Blume–Capel model on the hcp lattice, with J₁, J₁′, J₂ and D

The infinite hcp lattice consists of the integer points (x, y, z) with x − y ≡ 0 mod 3 for even z and x − y ≡ 1 mod 3 for odd z, with metric R² = x² + xy + y² + 2z². Each site has a spin S = 0 or ±1, and H = Σ J SᵢSⱼ + Σ D Sᵢ², counting each pair once, with couplings labelled by symmetry class.

class | R² | example | pairs per site
1 | 3 | (0,0,0) to (1,1,0), Δz = 0 | 3
1′ | 3 | (0,0,0) to (1,0,1), Δz = ±1 | 3
2 | 6 | (0,0,0) to (0,2,1) | 3

Bound the ground-state energy per site, E₀, for (J₁, J₁′, J₂, D) = (3, 1, 1, 1), (4, 3, 1, −1), (3, 2, 1, 5), (5, −1, −1, 6), (3, −3, −1, 1), (−4, 1, −2, 6) and (−4, −1, 2, 4).

With spatial averages Q = ⟨S²⟩ and C = ⟨SᵢSⱼ⟩, the energy per site is E = 3J₁C₁ + 3J₁′C₁′ + 3J₂C₂ + DQ. An inequality that holds in every state of a small cluster can be averaged over all the cluster's symmetry images. That makes it a linear constraint on these moments in any configuration, periodic or not. Below, a, b, c, … are the values on a cluster's sites, in order, and brackets give the classes of their pairs. Each step adds a constraint that the last optimum violates, and minimizes E again. The steps were picked from a wider search, with the final certificate known.

For (3, 1, 1, 1), E = Q + 9C₁ + 3C₁′ + 3C₂. Term by term, E ≥ −15 at the moments (Q, C₁, C₁′, C₂) = (0, −1, −1, −1).
On the pair a (0,0,0), b (1,1,0) [in class 1], a² + b² + 2ab ≥ 0 in all 3² states, so L₁ = Q + C₁ ≥ 0. It was −1 at the last optimum; now linear programming gives E ≥ −14 at (1, −1, −1, −1).
On the right triangle a (0,0,0), b (1,1,0), c (0,2,1) [ab in class 1; bc in 1′; ac in 2], ab + ac + bc ≥ −1 in all 3³ states, so L₂ = 1 + C₁ + C₁′ + C₂ ≥ 0. It was −2; now E ≥ −8 at (1, −1, −1, 1).
On (0,0,0), (1,1,0), (−1,2,0) [all pairs in class 1], ab + ac + bc ≥ −1 in all 3³ states, so L₃ = 1 + 3C₁ ≥ 0. It was −2; now E ≥ −14/3 at (1/3, −1/3, −1, 1/3).
On (0,0,0), (1,1,0), (1,0,1) [ab in 1; ac, bc in 1′], a² + b² + 2c² + 2ab + 3ac + 3bc ≥ 0 in all 3³ states, so L₄ = 2Q + C₁ + 3C₁′ ≥ 0. It was −8/3, but (1/3, −1/3, −1/9, −5/9) still reaches −14/3.
On the sites of L₂, a² + c² + ab + 2ac + bc ≥ 0 in all 3³ states, so L₅ = 2Q + C₁ + C₁′ + 2C₂ ≥ 0. It was −8/9; now E ≥ −13/3 at (2/3, −1/3, −1/3, −1/3).
On the square a (0,0,0), b (1,1,0), c (−1,1,1), d (0,2,1), add these lines, whose means follow the arrows:
  a² + b² + c² + d² → 4Q
  2(ab + cd) → 4C₁
  2(ac + bd) → 4C₁′
  2(ad + bc) → 4C₂
Over 3⁴ states the least sum is 0, so L₆ = Q + C₁ + C₁′ + C₂ ≥ 0. It was −1/3; now E ≥ −4 at (1, −1/3, −5/9, −1/9).
The certificate is E + 4 = 2L₃ + 3L₆ + 2(1 − Q), in which no term is negative. From above, a search of periodic cells suggests S = −1 where x + y + z ≡ 0 mod 2; otherwise S = +1 (4-site cell). Per cell SᵢSⱼ sums to −4 over 12, 4 over 12 and −12 over 12 pairs, and the moments are (1, −1/3, 1/3, −1), so E₀ = −4.
Relative to the ordering energy (a uniformly random configuration’s energy minus this one’s), 2/3 + 4 = 14/3, the gap went 236%, 214%, 86%, 14%, 14%, 7.1%, 0, and dropping one constraint reopens it to 86% (L₃) or 7.1% (L₆). The simpler choice of S = 0 everywhere has moments (0, 0, 0, 0), so the certificate's nonzero terms are L₃ = 1 and 1 − Q = 1, and it lies 2·1 + 2·1 = 4 above the lower bound.

For (4, 3, 1, −1), E = −Q + 12C₁ + 9C₁′ + 3C₂. With L₁ to L₆, E ≥ −31/3 at (1, −1/3, −5/9, −1/9).
On the sites of L₄, ab + ac + bc ≥ −1 in all 3³ states, so L₇ = 1 + C₁ + 2C₁′ ≥ 0. It was −4/9; now E ≥ −9 at (1, −1/3, −1/3, −1/3).
On a (0,0,0), b (1,1,0), c (−1,2,0), d (1,0,1), e (0,2,1), add:
  ab + ac + bc + de → 4C₁
  ad + bd + be + ce → 4C₁′
  ae + cd → 2C₂
Over 3⁵ states the least sum is −2, so L₈ = 1 + 2C₁ + 2C₁′ + C₂ ≥ 0. It was −2/3; now E ≥ −7 at (1, −1/3, −1/3, 1/3).
The certificate is E + 7 = (3/2)L₃ + (3/2)L₇ + 3L₈ + (1 − Q). Take S = −1 where y + 2z ≡ 0, 1 mod 4; otherwise S = +1 (8-site cell). Per cell SᵢSⱼ sums to −8 over 24, −8 over 24 and 8 over 24 pairs, which matches the optimum, so E₀ = −7.
Relative to the ordering energy, −2/3 + 7 = 19/3, the gap went 53%, 32%, 0, and dropping one constraint reopens it to 47% (L₃), 11% (L₇) or 32% (L₈). For general couplings the multipliers are (2J₁ − J₁′ − 2J₂)/2 on L₃, (3J₁′ − 6J₂)/2 on L₇, 3J₂ on L₈ and −D on (1 − Q). Varying J₂ alone, the proof holds for 0 ≤ J₂ ≤ 3/2. Below 0 the structure is beaten by S = −1 where x + y ≡ 0 mod 2; otherwise S = +1 (4-site cell), with moments (1, −1/3, −1/3, 1). Above 3/2 it is beaten by S = −1 where x + y + z ≡ 0 mod 2; otherwise S = +1 (4-site cell), with moments (1, −1/3, 1/3, −1).

For (3, 2, 1, 5), E = 5Q + 9C₁ + 6C₁′ + 3C₂. With L₁ to L₈, E ≥ −5/3 at (1/3, −1/3, −1/9, 1/9).
On the sites of L₃, a² + b² + c² + 2ab + 2ac + 2bc ≥ 0 in all 3³ states, so L₉ = Q + 2C₁ ≥ 0. It was −1/3; now E ≥ −5/4 at (1/2, −1/4, −1/4, 0).
On the sites of L₈, add:
  2(a² + b² + c²) + d² + e² → 8Q
  4(ab + ac + bc) + 2de → 14C₁
  3(ad + bd + be + ce) → 12C₁′
  3(ae + cd) → 6C₂
Over 3⁵ states the least sum is 0, so L₁₀ = 4Q + 7C₁ + 6C₁′ + 3C₂ ≥ 0. It was −5/4; now E ≥ 0 at (0, 0, 0, 0).
The certificate is E = L₉ + L₁₀. Take S = 0 everywhere. Per cell SᵢSⱼ sums to 0 over 6, 0 over 6 and 0 over 6 pairs, which matches the optimum, so E₀ = 0.
Relative to the ordering energy, 10/3, the gap went 50%, 38%, 0, and dropping one constraint reopens it to 10% (L₉) or 38% (L₁₀).

For (5, −1, −1, 6), E = 6Q + 15C₁ − 3C₁′ − 3C₂. With L₁ to L₁₀, E ≥ −7 at (2/3, −1/3, 1, 1).
On (0,0,0), (1,0,1) [in class 1′], the integer N = a−b has ⟨N⟩ = 0 and ⟨N²⟩ = 2Q − 2C₁′, so N(N−1) ≥ 0 gives L₁₁ = Q − C₁′ ≥ 0. It was −1/3; now E ≥ −6 at (2/3, −1/3, 2/3, 1).
On (0,0,0), (0,2,1) [in class 2], (a−b)(a−b−1) ≥ 0 gives L₁₂ = Q − C₂ ≥ 0. It was −1/3; now E ≥ −5 at (2/3, −1/3, 2/3, 2/3).
On the sites of L₂, (a+b−2c)(a+b−2c−1) ≥ 0 gives L₁₃ = 3Q + C₁ − 2C₁′ − 2C₂ ≥ 0. It was −1; now E ≥ −7/2 at (2/3, −1/3, 2/3, 1/6).
On the regular octahedron a (0,0,0), b (1,1,0), c (−1,2,0), d (1,0,1), e (−1,1,1), f (0,2,1) [ab, ac, bc, de, df, ef in 1; ad, ae, bd, bf, ce, cf in 1′; af, be, cd in 2], N = d+e+f−a−b−c has ⟨N⟩ = 0 and ⟨N²⟩ = 6Q + 12C₁ − 12C₁′ − 6C₂, so N(N−1) ≥ 0 gives L₁₄ = Q + 2C₁ − 2C₁′ − C₂ ≥ 0. It was −3/2; now E ≥ −2 at (2/3, −1/3, −1/3, 2/3).
On the regular tetrahedron a (2,−1,0), b (0,0,0), c (1,1,0), d (1,0,1) [ab, ac, bc in 1; ad, bd, cd in 1′], a² + b² + c² + 2ab + 2ac + ad + 2bc + bd + cd ≥ 0 in all 3⁴ states, so L₁₅ = Q + 2C₁ + C₁′ ≥ 0. It was −1/3; now E ≥ −1 at (2/3, −1/3, 0, 0).
The certificate is E + 1 = L₃ + 3L₁₄ + 3L₁₅. Take S = −1 where x + y ≡ 0 mod 2; otherwise S = +1 (4-site cell). Per cell SᵢSⱼ sums to −4 over 12, −4 over 12 and 12 over 12 pairs, and the moments are (1, −1/3, −1/3, 1), so E₀ = −1.
Relative to the ordering energy, 4 + 1 = 5, the gap went 120%, 100%, 80%, 50%, 20%, 0, and dropping one constraint reopens it to 10% (L₃), 50% (L₁₄) or 20% (L₁₅). The simpler choice of S = 0 everywhere has moments (0, 0, 0, 0), so the certificate's nonzero term is L₃ = 1, and it lies 1 above the lower bound.

For (3, −3, −1, 1), E = Q + 9C₁ − 9C₁′ − 3C₂. With L₁ to L₁₅, E ≥ −5 at (1, −1/3, 2/3, −1).
On the sites of L₄, ab − ac − bc ≥ −1 in all 3³ states, so L₁₆ = 1 + C₁ − 2C₁′ ≥ 0. It was −2/3; now E ≥ −4 at (1, −1/3, 1/3, −1/3).
The certificate is E + 4 = (1/2)L₃ + 3L₁₄ + (3/2)L₁₆ + 2(1 − Q). Take S = −1 where y ≡ 0, 1 mod 4; otherwise S = +1 (8-site cell). Per cell SᵢSⱼ sums to −8 over 24, 8 over 24 and −8 over 24 pairs, which matches the optimum, so E₀ = −4.
Relative to the ordering energy, 2/3 + 4 = 14/3, the gap went 21%, 0, and dropping one constraint reopens it to 5.4% (L₃), 86% (L₁₄) or 21% (L₁₆). As C₂ = −1/3 + (1/3)L₃ − L₁₄ + L₁₆ − (1 − Q), any configuration within ε of E₀ has −1/3 − (1/2)ε ≤ C₂ ≤ −1/3 + (2/3)ε.

For (−4, 1, −2, 6), E = 6Q − 12C₁ + 3C₁′ − 6C₂. With L₁ to L₁₆, E ≥ −15 at (1, 1, −1, 1).
On the sites of L₂, (b+c−2a)(b+c−2a−1) ≥ 0 gives L₁₇ = 3Q − 2C₁ + C₁′ − 2C₂ ≥ 0. It was −2; now E ≥ −9 at (1, 1, −1, 0).
The certificate is E + 9 = 3L₁₇ + 3(1 − Q) + 6(1 − C₁). Take S = −1 everywhere. Per cell SᵢSⱼ sums to 6 over 6, 6 over 6 and 6 over 6 pairs, and the moments are (1, 1, 1, 1), so E₀ = −9.
Relative to the ordering energy, 4 + 9 = 13, the gap went 46%, 0, and dropping one constraint reopens it to 46% (L₁₇).

For (−4, −1, 2, 4), E = 4Q − 12C₁ − 3C₁′ + 6C₂. With L₁ to L₁₇, E ≥ −53/3 at (1/3, 1, 1/3, −1).
On the sites of L₁, (b−a)(b−a−1) ≥ 0 gives L₁₈ = Q − C₁ ≥ 0. It was −2/3; now E ≥ −17 at (1, 1, 1, −1).
On the sites of L₂, (3b−2a−c)(3b−2a−c−1) ≥ 0 gives L₁₉ = 7Q − 6C₁ − 3C₁′ + 2C₂ ≥ 0. It was −4; now E ≥ −13 at (1, 1, −1/3, −1).
On the sites of L₂, −ab + ac − bc ≥ −1 in all 3³ states, so L₂₀ = 1 − C₁ − C₁′ + C₂ ≥ 0. It was −2/3; now E ≥ −11 at (1, 1, −1, −1).
The certificate is E + 11 = 4L₁₈ + 3L₂₀ + 5(1 − C₁) + 3(1 + C₂). Take S = −1 where z ≡ 0 mod 2; otherwise S = +1 (2-site cell). Per cell SᵢSⱼ sums to 6 over 6, −6 over 6 and −6 over 6 pairs, which matches the optimum, so E₀ = −11.
Relative to the ordering energy, 8/3 + 11 = 41/3, the gap went 49%, 44%, 15%, 0, and dropping one constraint reopens it to 3.8% (L₁₈) or 15% (L₂₀). For general couplings the multipliers are D on L₁₈, −3J₁′ on L₂₀, 3J₁′ − 3J₁ − D on (1 − C₁) and 3J₁′ + 3J₂ on (1 + C₂). Varying D alone, the proof holds for 0 ≤ D ≤ 9.

The searches whose results were kept took 0.4 s.